14 + 1 unequal charges on the sphere S² with the Coulomb repulsion 1/r

15 classical particles lie on the unit sphere in ℝ³: 14 of kind A with charge q = 1 and 1 of kind B with charge q = 3. A pair at chord distance r has the energy qq′ times 1/r. Enclose the lowest total energy E₀.

Bounds are rounded outwards (lower ones down, upper ones up). Unless stated otherwise, gaps come from the printed bounds.

With t = x·y = 1 − r²/2, two unit charges have f(t) = 1/(2 − 2t)^(1/2). The zonal polynomials of S² are P₁ = t, P₂ = (3t² − 1)/2, P₃ = (5t³ − 3t)/2, P₄ = (35t⁴ − 30t² + 3)/8, … By the addition theorem, Σ_ij z_i z_j P_k(t_ij) ≥ 0 for any weights z.

First take z = q. Then any h = Σ c_k P_k ≤ f with c₁, c₂, … ≥ 0 gives E₀ ≥ [289c₀ − 23h(1)]/2, as Σq = 17 and Σq² = 23. That is the Delsarte–Yudin problem for M = 289/23 ≈ 12.565 equal particles. If their low multipoles vanished, a particle's partners would have Σ t^j = M⟨t^j⟩ − 1, with the uniform average ⟨t^j⟩, that is −1, 3.1884, −1, 1.513, −1, 0.795, … The best h of degree m touches f at the nodes t of their Gauss or Radau rule, with weights w, and proves 11.5 Σ w f. The table uses the unrounded t and w.
m | t (w) | f(t) | lower bound
1 | −0.086 (11.57) | 0.6784 | 90.2
2 | −1 (2.81), 0.207 (8.75) | 0.5000, 0.7941 | 96.10
3 | −0.636 (5.45), 0.402 (6.12) | 0.5529, 0.9144 | 98.98
4 | −1 (1.09), −0.430 (5.34), 0.465 (5.14) | 0.5000, 0.5912, 0.9665 | 99.66
5 | −0.930 (1.54), −0.383 (5.02), 0.472 (5) | 0.5090, 0.6012, 0.9731 | 99.71

A single h touches f at the same t for all pairs, whatever their charges. Instead give pairs of the kinds a and b their own h_ab = c_ab + Σ G_k[a, b] P_k ≤ f. If the matrices G_k are positive semidefinite, each multipole term T_k = ½ Σ_ij q_i q_j G_k[a_i, a_j] P_k(t_ij) is nonnegative, and E is a constant plus Σ_pairs qq′(f − h_ab) + Σ T_k. A certificate of degree 4, checked in interval arithmetic, is
h_AA = 0.84459 + 0.5679 P₁ + 0.3344 P₂ + 0.1659 P₃ + 0.0548 P₄
h_AB = 0.81105 + 0.4705 P₁ + 0.2202 P₂ + 0.0741 P₃ + 0.0131 P₄
The lone B has no pair of its own, and G_k[B, B] = 0.3899, 0.1451, 0.0331, 0.0032. The G_k pass an exact positivity test, with determinants 5.4×10⁻⁵, 3.3×10⁻⁵, 4.8×10⁻⁷, 3.8×10⁻⁶. The constant is qq′c_ab for each pair, less ½q² Σ_k G_k[a, a] for each particle:
E₀ ≥ 91 × 0.84459 + 42 × 0.81105 − 7 × 1.123 − 4.5 × 0.5713 = 100.48994.

Semidefinite programs give the best certificates. The middle columns are the dual optimum's nearest shell with at least 0.05 partners, as t (partners), and are uncertified.
degree | A around A | A around B | lower bound | seconds
1 | −0.043 (13) | −0.178 (14) | 90.3 | 0.06
2 | 0.267 (9.84) | 0.066 (10.73) | 96.41 | 0.09
4 | 0.558 (5.45) | 0.215 (8.04) | 100.505 | 0.2
5 | 0.588 (4.74) | 0.306 (6.55) | 100.865 | 0.2
6 | 0.59 (4.69) | 0.332 (6.02) | 100.9015 | 0.2
10 | 0.592 (4.64) | 0.332 (6.02) | 100.9090 | 0.5
18 | 0.593 (4.6) | 0.33 (6.04) | 100.9130 | 0.8

The best of 800 numerical descents (point group C2v) has its nearest pairs in these ranges (up to four in a row).
pairs | t (partners) | energy of all such pairs
A around A | 0.69 to 0.6 (2.71), 0.53 to 0.51 (2), 0.02 (0.86), −0.05 (0.57) | 71.64054
A around B | 0.37 to 0.31 (6), −0.36 (4), −0.55 (2), −0.92 (2) | 29.34772
So 100.9130 ≤ E₀ ≤ 100.9883. Relative to the correlation energy (the 32.01 saved over random positions), the gap is 4.0% with a single h of degree 5, and with matrices 33% at degree 1, 14% at 2, 1.5% at 4, 0.39% at 5, 0.27% at 6, 0.25% at 10 and 0.24% at 18.

From unrounded values, the last gap comes from f − h on AA pairs (41%), T₆ (16%), T₅ (10%), T₃ (8%) and other terms, each no larger (25% in all). In the degree-18 certificate, the top eigenvectors of G₁, G₂, …, times the charges, weight a B 2.39, 1.79, 1.04, 0.19, −0.75 times as much as an A, against the charge ratio 3.